The spectral gap from a supersymmetric partner

(a) On the line let W = (1/2) tanh³x + tanh x + 1/8 and H₋ = −d²/dx² + W² − W′. Its gap Δ is the slowest relaxation rate of the diffusion dX = −2W(X)dt + √2·dB. Bound Δ.
(b) As in (a), with W = tanh³x + tanh x + 1/8.
(c) As in (a), with W = (3/2) tanh³x + tanh x + 1/8.

Bounds are rounded outwards (lower ones down, upper ones up). Percentages come from the rounded numbers as printed.

(a) With Q = d/dx + W, H₋ = Q†Q annihilates the normalizable exp(−∫W). QQ† has the same spectrum without that zero, so Δ is the lowest level of H = QQ† = −d²/dx² + V, with V = W² + W′. Put t = tanh x ∈ (−1, 1), so that t′ = 1 − t² and V = t⁶/4 − t⁴/2 + t³/8 + 3t²/2 + t/4 + 65/64, which tends to 121/64 on the left and 169/64 on the right.

The Bakry–Émery bound Δ ≥ inf 2W′ says nothing, as 2W′ = −3t⁴ + t² + 2 gets down to 0.

For real w(x), integrating ‖ψ′ + wψ‖² by parts gives H = A†A + U, with A = d/dx + w and U = V + w′ − w². As A†A ≥ 0, Δ ≥ inf U, and a number lies under U if the difference can be written with no negative term.

With w = at, U = t⁶/4 − t⁴/2 + t³/8 + (−a² − a + 3/2)t² + t/4 + a + 65/64, and inf U is largest near a = 0.574. For w = 9t/16,
  w′ = 9/16 − 9t²/16 and w² = 81t²/256
  U = t⁶/4 − t⁴/2 + t³/8 + 159t²/256 + t/4 + 101/64
  U − 77/50 = (t + 1/4)²[(t + 7/8)²[(1/4)(t − 9/8)² + 3/128] + (25t/128 + 3433/16384)] + (3591/409600 − 15t/2048) ≥ 0
so Δ ≥ 77/50 = 1.54.

With w = bt + a, U = t⁶/4 − t⁴/2 + t³/8 + (−b² − b + 3/2)t² + (1/4 − 2ab)t − a² + b + 65/64, and inf U is largest near a = 0.247 and b = 0.721. For w = 7t/10 + 9/40,
  w′ = 7/10 − 7t²/10 and w² = 49t²/100 + 63t/200 + 81/1600
  U = t⁶/4 − t⁴/2 + t³/8 + 31t²/100 − 13t/200 + 333/200
  U − 83/50 = (t − 1/10)²[(t + 1)[(1/4)(t − 9/10)²(t + 1) + (29/250 − 9t/200)] + 13/8000] + (1439/800000 − 247t/200000) ≥ 0
so Δ ≥ 83/50 = 1.66.

No orthogonality is needed for an upper bound on the partner. Take ψ = φ = e^(−x/4) (sech x)^(3/4), so that ψ′/φ = −3t/4 − 1/4. Averaging over the normalized φ², (n + 3/2)⟨tⁿ⁺¹⟩ = n⟨tⁿ⁻¹⟩ − (1/2)⟨tⁿ⟩, so ⟨t⟩ = −1/3, ⟨t²⟩ = 7/15, ⟨t³⟩ = −9/35, ⟨t⁴⟩ = 107/315 and ⟨t⁶⟩ = 835/3003. Then
  kinetic = ⟨9t²/16 + 3t/8 + 1/16⟩ = 21/80 − 1/8 + 1/16 = 1/5
  potential = ⟨t⁶/4 − t⁴/2 + t³/8 + 3t²/2 + t/4 + 65/64⟩ = 835/12012 − 107/630 − 9/280 + 7/10 − 1/12 + 65/64 = 864761/576576
and Δ ≤ 1/5 + 864761/576576 < 1.6999.

So 1.6600 ≤ Δ ≤ 1.6999, a gap of 2.3% of Δ itself. Numerically (uncertified) Δ ≈ 1.69851. On the same scale the lower bounds 1.5400 and 1.6600 miss it by 9.3% and 2.3%, and the upper by 0.082%.

(b) Put t = tanh x ∈ (−1, 1), so that t′ = 1 − t² and V = t⁶ − t⁴ + t³/4 + 3t² + t/4 + 65/64, which tends to 225/64 on the left and 289/64 on the right.

The Bakry–Émery bound Δ ≥ inf 2W′ says nothing, as 2W′ = −6t⁴ + 4t² + 2 gets down to 0.

With w = at, U = t⁶ − t⁴ + t³/4 + (−a² − a + 3)t² + t/4 + a + 65/64, and inf U is largest near a = 1.09. For w = 11t/10,
  w′ = 11/10 − 11t²/10 and w² = 121t²/100
  U = t⁶ − t⁴ + t³/4 + 69t²/100 + t/4 + 677/320
  U − 41/20 = t⁶ − t⁴ + t³/4 + 69t²/100 + t/4 + 21/320 = (5/21)(t + 21/40)² + t²(t² − 7/12)² + (1/6)t²(t + 3/4)² + 901t²/50400 ≥ 0
so Δ ≥ 41/20 = 2.05.

Take ψ = φ = e^(−x/8) (sech x)^(5/4), so that ψ′/φ = −5t/4 − 1/8. Averaging over the normalized φ², (n + 5/2)⟨tⁿ⁺¹⟩ = n⟨tⁿ⁻¹⟩ − (1/4)⟨tⁿ⟩, so ⟨t⟩ = −1/10, ⟨t²⟩ = 41/140, ⟨t³⟩ = −17/280, ⟨t⁴⟩ = 13/80 and ⟨t⁶⟩ = 3197/29120. Then
  kinetic = ⟨25t²/16 + 5t/16 + 1/64⟩ = 205/448 − 1/32 + 1/64 = 99/224
  potential = ⟨t⁶ − t⁴ + t³/4 + 3t² + t/4 + 65/64⟩ = 3197/29120 − 13/80 − 17/1120 + 123/140 − 1/40 + 65/64 = 26227/14560
and Δ ≤ 99/224 + 26227/14560 = 2333/1040 < 2.2433.

So 2.0500 ≤ Δ ≤ 2.2433, a gap of 8.6% of Δ itself. Numerically (uncertified) Δ ≈ 2.24203. On the same scale the lower bound misses it by 8.6%, and the upper by 0.057%.

(c) Put t = tanh x ∈ (−1, 1), so that t′ = 1 − t² and V = 9t⁶/4 − 3t⁴/2 + 3t³/8 + 9t²/2 + t/4 + 65/64, which tends to 361/64 on the left and 441/64 on the right.

The Bakry–Émery bound Δ ≥ inf 2W′ says nothing, as 2W′ = −9t⁴ + 7t² + 2 gets down to 0.

With w = at, U = 9t⁶/4 − 3t⁴/2 + 3t³/8 + (−a² − a + 9/2)t² + t/4 + a + 65/64, and inf U is largest near a = 1.48. For w = 3t/2,
  w′ = 3/2 − 3t²/2 and w² = 9t²/4
  U = 9t⁶/4 − 3t⁴/2 + 3t³/8 + 3t²/4 + t/4 + 161/64
  U − 49/20 = (5/21)(t + 21/40)² + (9/4)t²(t² − 2/5)² + (3/10)t²(t + 5/8)² + 2333t²/67200 ≥ 0
so Δ ≥ 49/20 = 2.45.

Take ψ = φ = e^(−x/8) (sech x)^(7/4), so that ψ′/φ = −7t/4 − 1/8. Averaging over the normalized φ², (n + 7/2)⟨tⁿ⁺¹⟩ = n⟨tⁿ⁻¹⟩ − (1/4)⟨tⁿ⟩, so ⟨t⟩ = −1/14, ⟨t²⟩ = 19/84, ⟨t³⟩ = −67/1848, ⟨t⁴⟩ = 391/3696 and ⟨t⁶⟩ = 15809/251328. Then
  kinetic = ⟨49t²/16 + 7t/16 + 1/64⟩ = 133/192 − 1/32 + 1/64 = 65/96
  potential = ⟨9t⁶/4 − 3t⁴/2 + 3t³/8 + 9t²/2 + t/4 + 65/64⟩ = 47427/335104 − 391/2464 − 67/4928 + 57/56 − 1/56 + 65/64 = 665139/335104
and Δ ≤ 65/96 + 665139/335104 < 2.662.

So 2.450 ≤ Δ ≤ 2.662, a gap of 8.0% of Δ itself. Numerically (uncertified) Δ ≈ 2.6609. On the same scale the lower bound misses it by 7.9%, and the upper by 0.041%.